Vibrational levels v = 0 to 5 of ⁹Be¹⁸O

The ¹Σ⁺ state of ⁹Be¹⁸O, not rotating, is modelled in cm⁻¹ on the whole line by

H = −12.38 d²/dx² + V, V = 39880y² − 500y³ + 700y⁴ + 9100y⁵ + 11000y⁶, y = 1 − e⁻ˣ < 1.

Here x = 2.1(r − 1.346) for a bond length r in Å, and the reduced mass 6.0053 u gives the kinetic coefficient K = 12.38. V was fitted to CCSD(T)/def2-TZVPP energies from 1.12 to 1.70 Å (rms error 5 cm⁻¹ about its unrounded minimum) and made to keep a single well outside that range; the rounded numbers define H.

Enclose the eigenvalues E₀ < … < E₅. Could a single Morse curve have these 6 levels? All claims are about this model, not about experiment.

Bounds, including derived ones and any figure marked "at least", are rounded outwards (lower ones down, upper ones up). Unless stated otherwise, widths and differences come from the printed numbers.

A lower bound on E₅ from a trial function needs one on E₆ first. The Morse curve M = 40100(y + 0.001)² − 30 lies under V, since V − M ≈ 29.96 − 80.2y − 220y² − 500y³ + 700y⁴ + 9100y⁵ + 11000y⁶ is never negative for y ≤ 1 (Sturm's theorem). Its levels, 1410.576(v + ½) − 12.38(v + ½)² − 30, are lower bounds by the min–max principle: E₀ ≥ 672.1, E₁ ≥ 2058.0, E₂ ≥ 3419.0, E₃ ≥ 4755.3, E₄ ≥ 6066.8, E₅ ≥ 7353.6 and E₆ ≥ 8615.6.

As trial functions take φ_v = exp(−(56.66 − v)x − 57.1e⁻ˣ) L_v^(113.32 − 2v)(114.2e⁻ˣ), with L a Laguerre polynomial. They are the eigenfunctions of a Morse curve close to 40364(y + 0.00105)², and their mean energies ε and variances σ² are rational. Kato's inequalities, ε − σ²/(β − ε) ≤ E_v ≤ ε + σ²/(ε − α) for E_(v−1) ≤ α < ε < β ≤ E_(v+1), pass each level's best bound so far to its neighbour. Going down, the first step is 7399.2744 − 1434.77/(8615.6 − 7399.2744) for E₅. Going up from E₀ ≤ 699.821, the first step is 2081.5028 + 268.00/1381.6818 for E₁.

v | ε | σ² | lower | upper
0 | 699.8209 | 95.42 | 699.751 | 699.821
1 | 2081.5028 | 268.00 | 2081.305 | 2081.697
2 | 3440.8803 | 387.40 | 3440.590 | 3441.166
3 | 4779.4028 | 405.07 | 4779.095 | 4779.706
4 | 6098.4380 | 537.37 | 6098.024 | 6098.846
5 | 7399.2744 | 1434.77 | 7398.094 | 7400.378

Lehmann's method uses all functions at once: if (H − λ)(H − 8615.6) is negative on a j-dimensional space, at least j levels lie between λ and 8615.6, and as at most 6 lie below that, E_(6−j) > λ. Take exp(−(51.66 + k)x − 57.1e⁻ˣ) for k = 0, …, N − 1, which span φ₀ to φ₅ at N = 6. With Ritz values from above, the widths, in parts per million of the fundamental (1382 cm⁻¹), are as follows. The first row is the table above, and the others are taken before rounding. Only the first row's time includes optimizing the exponents.

functions | E₀ | E₁ | E₂ | E₃ | E₄ | E₅ | time
one each | 51 | 280 | 420 | 440 | 590 | 1700 | 700 ms
N = 6 | 0.0065 | 0.050 | 0.21 | 36 | 130 | 800 | 9 ms
N = 10 | <0.001 | <0.001 | 0.0015 | 0.099 | 0.96 | 110 | 10 ms
N = 14 | <0.001 | <0.001 | <0.001 | <0.001 | 0.0020 | 0.059 | 10 ms

Combining the same 6 functions divides the width by 7800 for E₀, and by 2.1 for E₅. For v = 3, ε is provably below E_v (by 0.025), so the mean alone would have been a false upper bound. The best of these enclosures for ⁹Be¹⁸O, rounded outwards, are:

v | E_v | E_v − 2E_(v−1) + E_(v−2)
0 | [699.7586, 699.7587] | –
1 | [2081.4376, 2081.4377] | –
2 | [3440.8664, 3440.8665] | [−22.2504, −22.2500]
3 | [4779.4278, 4779.4279] | [−20.8676, −20.8672]
4 | [6098.3547, 6098.3548] | [−19.6347, −19.6343]
5 | [7398.7354, 7398.7355] | [−18.5464, −18.5460]

A Morse spectrum has equal second differences, so these levels are not one. Extrapolating it from the lowest three gives 10E₂ − 15E₁ + 6E₀ for v = 5. That lies in [7385.6501, 7385.6532], and is too low by at least 13 cm⁻¹.

Gaps and ratios use the printed bounds unless stated. Intermediate decimals and uncertified values are each rounded from full precision.